Two electrons in an elliptic quantum dot

Two electrons in a trap with frequencies 1 and 1.8 have the relative Hamiltonian H = p² + ¼[x² + 3.24y²] + λ/r on ℝ², in oscillator units, with λ = 2. E₁ ≤ E₂ ≤ … are its singlet levels that are even in x and even in y.

Bounds, including ρ, are rounded outwards (lower ones down, upper ones up). Gaps come from the printed numbers.

At λ = 0, the levels (i + ½) + 1.8(j + ½), with i even and j even, begin with 1.4 at (0, 0), 3.4 at (2, 0), 5 at (0, 2), 5.4 at (4, 0) and 7 at (2, 2). The tangent 2/r ≥ 3/1.71 − r²/1.71³ takes 0.799966 off each squared trap frequency, leaving modes 0.4473 and 1.5621. So E₁ ≥ 2.759 from 1.7544 + 0.5 × 0.4473 + 0.5 × 1.5621 and E₂ ≥ 3.653 from 1.7544 + 2.5 × 0.4473 + 0.5 × 1.5621.

Trial functions are rᵏ cos lθ exp(−0.325r²), with θ the angle from the x axis and |l| ≤ k ≤ D, where the two lowest powers of l = 0 enter only as 1 + λr to keep ⟨H²⟩ finite. H sends rᵏ to (l² − k²)rᵏ⁻² + λrᵏ⁻¹ + (1.3k + 1.3)rᵏ + (0.3875 − 0.56 cos²θ)rᵏ⁺², and between l = 0, 2 and 4, cos²θ has diagonal 1/2, 1/2, 1/2 and couplings √(1/8) and 1/4.

Levels rise with λ, and if Eₙ₊₁ ≥ ρ, a state with mean η < ρ and variance σ² proves Eₙ ≥ η − σ²/(ρ − η). So start from E₅ ≥ 7, and raise λ while the Ritz value of E₄ (D = 28) stays under that.
λ | Ritz values just below η | η − σ²/(ρ − η) | from here on
2 | 3.37, 4.81, 6.22 | 6.7898 − (1.4×10⁻¹⁵)/(7 − 6.7898) | E₄ ≥ 6.789

At λ = 2, take ρ = 6.789. On the lowest three Ritz vectors, each negative eigenvalue μ of H − ρ against (H − ρ)² gives one of Lehmann's lower bounds ρ + 1/μ, from E₃ down. E₁'s gap is relative to its Coulomb shift 1.97.
D | functions | E₃ | E₂ | E₁ | σ² for E₁ | gap | time
4 | 8 | [5.54, 6.36] | [4.72, 4.85] | [3.3663, 3.3699] | 0.010 | 0.18% | 8 ms
6 | 15 | [6.06, 6.24] | [4.8003, 4.8101] | [3.36805, 3.36823] | 0.00056 | 0.0091% | 10 ms
8 | 24 | [6.198, 6.218] | [4.80706, 4.80766] | [3.3681593, 3.3681665] | 2.4×10⁻⁵ | 0.00037% | 20 ms
12 | 48 | [6.215689, 6.215767] | [4.8075297, 4.8075311] | [3.368164317, 3.368164328] | 3.3×10⁻⁸ | 5.6×10⁻⁷% | 30 ms
For E₁ alone, ρ = 3.653 would have served too. E₁'s trial state has weights 0.8601, 0.1343, 0.0054, 0.0002 in l = 0, 2, 4, 6, and under 0.0001 in each other l.